Quantum Max Cut on a graph with 11 vertices and 22 edges

On 11 qubits, hᵢⱼ = (1 − SWAPᵢⱼ)/2 projects on a singlet. Bound the top eigenvalue λ of Σ hᵢⱼ over the 22 edges 1–2, 1–4, 1–5, 2–3, 2–5, 2–6, 3–4, 3–7, 4–5, 4–7, 5–6, 5–8, 5–11, 6–7, 6–10, 7–8, 7–9, 7–10, 8–9, 8–11, 9–10, 10–11.

Bounds are rounded outwards (lower ones down, upper ones up). Percentages come from the printed bounds, and the share of λ that the matching achieves is rounded down.

Any state's score bounds λ from below. A maximum cut, {1,3,4,6,8,9,11} | {2,5,7,10}, misses 1–4, 2–5, 3–4, 7–10, 8–9, 8–11, and scores 16/2 as a product state. Singlets on the matching 1–5, 2–3, 6–10, 7–9, 8–11 leave 1/4 on the other edges, and score 5 + 17/4 = 9.25.

From above, a star of d edges has Σh ≤ (d+1)/2, so the positive parts of 2⟨h⟩ − 1 form a fractional matching. Its dual, yᵢ + yⱼ ≥ 1 with y = 1/2 on every vertex, gives λ ≤ (22 + 5.5)/2 = 13.75.

Squares of Hermitian operators are nonnegative, and expand by h² = h and {hᵢⱼ, hᵢₖ} = (hᵢⱼ + hᵢₖ − hⱼₖ)/2. Images are under (1 9)(2 10)(3 11)(4 8)(5 7).
  (3 − 2(h₁,₂ + h₂,₃))² = 9 − 6(h₁,₂ + h₂,₃) − 2h₁,₃, weight 1, 2 images
  (3 − 2(h₁,₄ + h₁,₅ + h₄,₅))² = 9 − 6(h₁,₄ + h₁,₅ + h₄,₅), weight 1, 2 images
  (3 − 2(h₂,₅ + h₂,₆ + h₅,₆))² = 9 − 6(h₂,₅ + h₂,₆ + h₅,₆), weight 1, 2 images
  (3 − 2(h₃,₄ + h₃,₇ + h₄,₇))² = 9 − 6(h₃,₄ + h₃,₇ + h₄,₇), weight 1, 2 images
The weighted sum is ≥ 0, with constant 2×9 + 2×9 + 2×9 + 2×9 = 72. Dropping non-edges, each coefficient of −h should reach 6:
  1–2, 9–10: 6
  1–4, 8–9: 6
  1–5, 7–9: 6
  2–3, 10–11: 6
  2–5, 7–10: 6
  2–6, 6–10: 6
  3–4, 8–11: 6
  3–7, 5–11: 6
  4–5, 7–8: 6
  4–7, 5–8: 6
  5–6, 6–7: 6
So λ ≤ 72/6 = 12.

Diagonalization certifies 10.9585 ≤ λ ≤ 10.9586. Measured from the lower end, the stars are 25% off and these squares 9.5%. At level k of a hierarchy, a semidefinite program finds the best sum of squares of degree-k polynomials in Paulis or swaps:
  Pauli level 1 (30 moments): λ ≤ 14.9671, 37% off
  swap level 1 (540 moments, 0.1 s): λ ≤ 11.3845, 3.9% off
  Pauli level 2 (540 moments, 0.3 s): λ ≤ 11.2352, 2.5% off

Uncertified ⟨h⟩ at swap level 1 (in brackets, the top eigenstate), for one edge of each symmetry class: 0.69 (0.69) on 1–2, 0.63 (0.63) on 1–4, 0.31 (0.22) on 1–5, 0.70 (0.75) on 2–3, 0.29 (0.28) on 2–5, 0.46 (0.40) on 2–6, 0.58 (0.60) on 3–4, 0.48 (0.28) on 3–7, 0.53 (0.50) on 4–5, 0.38 (0.47) on 4–7, 0.65 (0.68) on 5–6. The relaxation puts 17.684 on the 55 pairs within {1…11}, where a total spin ≥ 1/2 allows (11 − 1)(11 + 3)/8 = 17.5. That constraint alone gives 11.3657, closing 4% of the gap.

Total spin 11/2 scores 0. For each lower total spin S, the top eigenvalue, and its bound from swap level 1 with ⟨hS²⟩ = S(S+1)⟨h⟩ imposed:
  S = 9/2, irrep [10,1], dimension 11 − 1 = 10: x/2 ≈ 3.866, where x² − 12x + 33 = 0; bound 3.867
  S = 7/2, irrep [9,2], dimension 55 − 11 = 44: 7.118; bound 7.169
  S = 5/2, irrep [8,3], dimension 165 − 55 = 110: 8.829; bound 9.225
  S = 3/2, irrep [7,4], dimension 330 − 165 = 165: 10.415; bound 10.705
  S = 1/2, irrep [6,5], dimension 462 − 330 = 132: 10.959; bound 11.352
Only S = 1/2 has a bound reaching λ.

By the printed squares alone, the matching achieves 9.25/12 ≥ 77.0% of λ.